Metropolis dynamics of an Ising chain with second-neighbour coupling

Each site of an infinite chain has a spin + or −. A configuration's weight has a factor 1/2 for each pair of equal neighbours, 1/3 for each equal pair at distance 2 and 4 for each + spin. Each site flips at the rate min(1, new weight/old weight). Bound the generator's gap Δ in equilibrium.

All bounds are rounded outwards (lower ones down, upper ones up), and the certificate's g − Σa is rounded down. The percentage width comes from the printed bounds, as does the percentage after “at least”, which is rounded down.

Minus the generator is H = Σhᵢ, where hᵢ flips site i (the dot), and is a projector times the sum g of its two rates:
context | + → − | − → + | g
++·++ | 1 | 1/9 | 10/9
++·+− −+·++ | 1 | 1 | 2
++·−+ +−·++ | 1 | 4/9 | 13/9
++·−− +−·+− −+·−+ −−·++ | 1/4 | 1 | 5/4
+−·−+ | 9/16 | 1 | 25/16
+−·−− −−·−+ | 1/16 | 1 | 17/16
−+·+− | 1/9 | 1 | 10/9
−+·−− −−·+− | 1/36 | 1 | 37/36
−−·−− | 1/144 | 1 | 145/144

Path coupling gives Δ ≥ κ if a one-site difference between two copies always heals faster, by κ, than it spreads. It spreads to a neighbour at the difference of that neighbour's two flip rates. The worst contexts, one for each net rate:
context | healing rate | spreading rates at offsets −2,−1,1,2 | net
+++−·+++− | 13/9 | 3/4, 1/3, 3/4, 8/9 | −23/18
+−++·++−− | 10/9 | 3/4, 3/4, 3/4, 2/9 | −49/36
++−−·+++− | 5/4 | 5/9, 5/9, 3/4, 8/9 | −3/2
++−+·+−++ | 10/9 | 8/9, 7/16, 7/16, 8/9 | −37/24
+−++·++−+ | 10/9 | 3/4, 3/4, 3/4, 3/4 | −17/9
So it fails.

On 2 free sites (in parentheses) between fixed ones, the slowest blocks of H are
++(++,+−,−+,−−)+− (and 1 more with this spectrum): [[72,−36,−36,0], [−36,72,0,−36], [−4,0,13,−9], [0,−16,−36,52]]/36, characteristic polynomial x(324x³ − 1881x² + 3220x − 1643), eigenvalues 0, 0.957, 1.66, 3.19
+−(++,+−,−+,−−)+− (and 1 more with this spectrum): [[160,−16,−144,0], [−144,225,0,−81], [−64,0,68,−4], [0,−144,−144,288]]/144, characteristic polynomial x(5184x³ − 26676x² + 42221x − 20706), eigenvalues 0, 0.995, 1.53, 2.62
+−(++,+−,−+,−−)−− (and 1 more with this spectrum): [[40,−4,−36,0], [−144,153,0,−9], [−144,0,145,−1], [0,−144,−144,288]]/144, eigenvalues 0, 1.01, 1.26, 2.07
−−(++,+−,−+,−−)−−: [[8,−4,−4,0], [−144,145,0,−1], [−144,0,145,−1], [0,−144,−144,288]]/144, characteristic polynomial x(144x − 145)(2592x² − 7938x + 5473), eigenvalues 0, 145/144, 1.05, 2.01

On 3 free sites, the slowest blocks of H are
++(+++,++−,+−+,+−−,−++,−+−,−−+,−−−)−+ (and 1 more with this spectrum): [[432,−144,−144,0,−144,0,0,0], [−64,244,0,−36,0,−144,0,0], [−144,0,369,−81,0,0,−144,0], [0,−144,−144,324,0,0,0,−36], [−16,0,0,0,88,−36,−36,0], [0,−144,0,0,−144,297,0,−9], [0,0,−64,0,−144,0,217,−9], [0,0,0,−144,0,−144,−144,432]]/144, eigenvalues 0, 0.787, 1.12, 2.00, 2.31, …
+−(+++,++−,+−+,+−−,−++,−+−,−−+,−−−)−+: [[304,−144,−16,0,−144,0,0,0], [−64,104,0,−4,0,−36,0,0], [−144,0,306,−81,0,0,−81,0], [0,−144,−144,297,0,0,0,−9], [−64,0,0,0,104,−36,−4,0], [0,−144,0,0,−144,289,0,−1], [0,0,−144,0,−144,0,297,−9], [0,0,0,−144,0,−144,−144,432]]/144, eigenvalues 0, 0.702, 1.02, 2.03, 2.08, …

A short certificate, checked exactly, is M = 0.5{h₁,h₂} + 0.5{h₂,h₃} + {h₁,h₃} + ΣᵢΣ_P aᵢ(P) g(P) Pᵢ ≥ 0, where h = Σg(P) P, with one projector P for each context:
context | g | a₁, a₂, a₃ | g − Σa
++·++ | 10/9 | 0.35, 0.3, 0.32 | 0.141
++·+− | 2 | 0.9, 0.15, 0.81 | 0.14
++·−+ | 13/9 | 0.58, 0.02, 0.7 | 0.144
++·−− | 5/4 | 0.87, 0.04, 0.2 | 0.14
+−·++ | 13/9 | 0.7, 0.02, 0.58 | 0.144
+−·+− | 5/4 | 0.7, 0.1, 0.31 | 0.14
+−·−+ | 25/16 | 0.6, 0.2, 0.62 | 0.1425
+−·−− | 17/16 | 0.2, 0.4, 0.32 | 0.1425
−+·++ | 2 | 0.8, 0.14, 0.92 | 0.14
−+·+− | 10/9 | 0.5, 0.01, 0.46 | 0.141
−+·−+ | 5/4 | 0.35, 0.1, 0.66 | 0.14
−+·−− | 37/36 | 0, 0.1, 0.78 | 0.147
−−·++ | 5/4 | 0.2, 0.05, 0.86 | 0.14
−−·+− | 37/36 | 0.7, 0.1, 0.08 | 0.147
−−·−+ | 17/16 | 0.4, 0.4, 0.12 | 0.1425
−−·−− | 145/144 | 0.2, 0.6, 0.06 | 0.146
The anticommutators have total weight 1 at each distance up to 2, as in H², and farther terms commute and have products ≥ 0. So the translates of M add up to at most H² − 0.14H, and Δ ≥ 0.14.

The transfer matrix on ++, +−, −+, −− is [[4,6,0,0], [0,0,8,3], [12,2,0,0], [0,0,24,1]]/6. From 162x⁴ − 135x³ − 54x² − 480x − 512 = 0 its top eigenvalue is 2.058, with left vector (1, 0.5986, 0.6956, 0.1583) and right (1, 1.391, 1.197, 2.532). Unrounded, these give P(+++) = 0.106, P(++−) = 0.220, P(+−+) = 0.151, P(+−−) = 0.120, P(−++) = 0.220, P(−+−) = 0.0511, P(−−+) = 0.120, P(−−−) = 0.0106, which add up to 1 before rounding.

Upper bounds. A test function Σₓe^(ikx)uₓ gives Δ ≤ f/S, its Dirichlet form over its variance, per site. Below, [w] is 1 where the string w occurs and 0 elsewhere. For u = spin at k = π/2, f sums probability × rate × |change|² over one direction of each move that contributes: ++(−→+)++ 0.09981 × 1/9 × 4; ++(−→+)+− 0.02314 × 1 × 4; ++(−→+)−+ 0.08962 × 4/9 × 4; ++(−→+)−− 0.007898 × 1 × 4; −+(−→+) 0.05112 × 1 × 4; −(−→+)− 0.01059 × 1 × 4; +−(−→+)++ 0.08962 × 4/9 × 4; +−(−→+)+− 0.02078 × 1 × 4; −−(−→+)+ 0.009730 × 1 × 4. S is the Fourier sum of the covariances at all distances, and both come from unrounded values. The best few distinct bounds from each length of string, with k the best multiple of π/2 or π/3 for each u:
u | mean | covariance at distance 0, 1, … | k | S | f | Δ ≤
spin | 0.195 | 0.962, −0.125, −0.401 | π/2 | 2.176 | 0.8560 | 0.394
[++] | 0.326 | 0.220, −0.000700, −0.0721 | π/2 | 0.469 | 0.266 | 0.568
[+−] | 0.272 | 0.198, −0.0738, −0.0453 | π/2 | 0.329 | 0.214 | 0.651
[++−] | 0.220 | 0.172, −0.0486, −0.0486 | π/2 | 0.328 | 0.250 | 0.763
[+−−] | 0.120 | 0.106, −0.0144, −0.0144 | π/2 | 0.1741 | 0.1528 | 0.878
[−++−] | 0.149 | 0.127, −0.0222, −0.0222, 0.0234 | 2π/3 | 0.206 | 0.166 | 0.806
Optimizing u on 3, 4, 5, 7, 9 sites (4, 8, 16, 64, 256 parameters, 0.6 s) gives Δ ≤ 0.346, 0.345, 0.3379, 0.3375, 0.3375 at k = 13π/24.

Lower bounds. Let εₘ be the least nonzero level of m consecutive terms with the worst fixed boundary. Terms more than 2 apart commute, so their products are ≥ 0, and ‖h‖ ≤ 2. Squaring the block and adding its translates, as Knabe did, then gives Δ ≥ (mεₘ − 2² × 2)/(m − 2), which no length below makes positive. More flexibly, a semidefinite program makes Σᵢⱼhᵢhⱼ/(m − |i − j|) − γΣhᵢ/m + Y⊗1 − 1⊗Y ≥ 0 on the block, where Y acts on the excited states of m − 1 terms, within each class of strings that they connect. Over all translates Y cancels and only distant products are missing, so H² ≥ γH and Δ ≥ γ.
m | largest matrix | εₘ ≥ | that boundary | unknowns in Y | γ | seconds
3 | 8 | 0.7018 | +−…−+ | 96 | 0.186 | 0.09
4 | 16 | 0.5950 | ++…++ | 448 | 0.271 | 0.2
5 | 32 | 0.5635 | +−…−+ | 1920 | 0.320 | 3
6 | 64 | 0.4902 | ++…−+ | 7936 | 0.3304 | 66
7 | 128 | 0.4853 | ++…++ | – | not run | 0.1
8 | 256 | 0.4354 | +−…−+ | – | not run | 0.4

What mattered at m = 5. Each version of that inequality is limited by a worst block state (uncertified), whose products at distance 0, 1, … add up to about the best γ, in units of its energy. With Y = 0 it has 25, 1, 48, 1, 25% of its energy on successive terms, whereas Y forces equal shares.
version | % of its energy in the leading contexts | products by distance | γ
Y = 0 | ++·−+: 16.6, +−·++: 16.6, +−·+−: 13.9, −+·−+: 13.9, the rest: 39.0 | 1.473, −0.036, −1.461, 0.007, 0.016 | none
no products beyond distance 2 | ++·−+: 16, +−·++: 16, ++·+−: 10, −+·++: 10, the rest: 48 | 1.451, −0.124, −1.076 | 0.251
full | ++·−+: 16, +−·++: 16, ++·+−: 11, −+·++: 11, the rest: 45 (100% in all before rounding) | 1.476, −0.138, −1.038, 0.008, 0.012 | 0.320

So 0.3304 ≤ Δ ≤ 0.3375, a width of 2.1% of the upper bound. The level ε₈ exceeds Δ by at least 29%.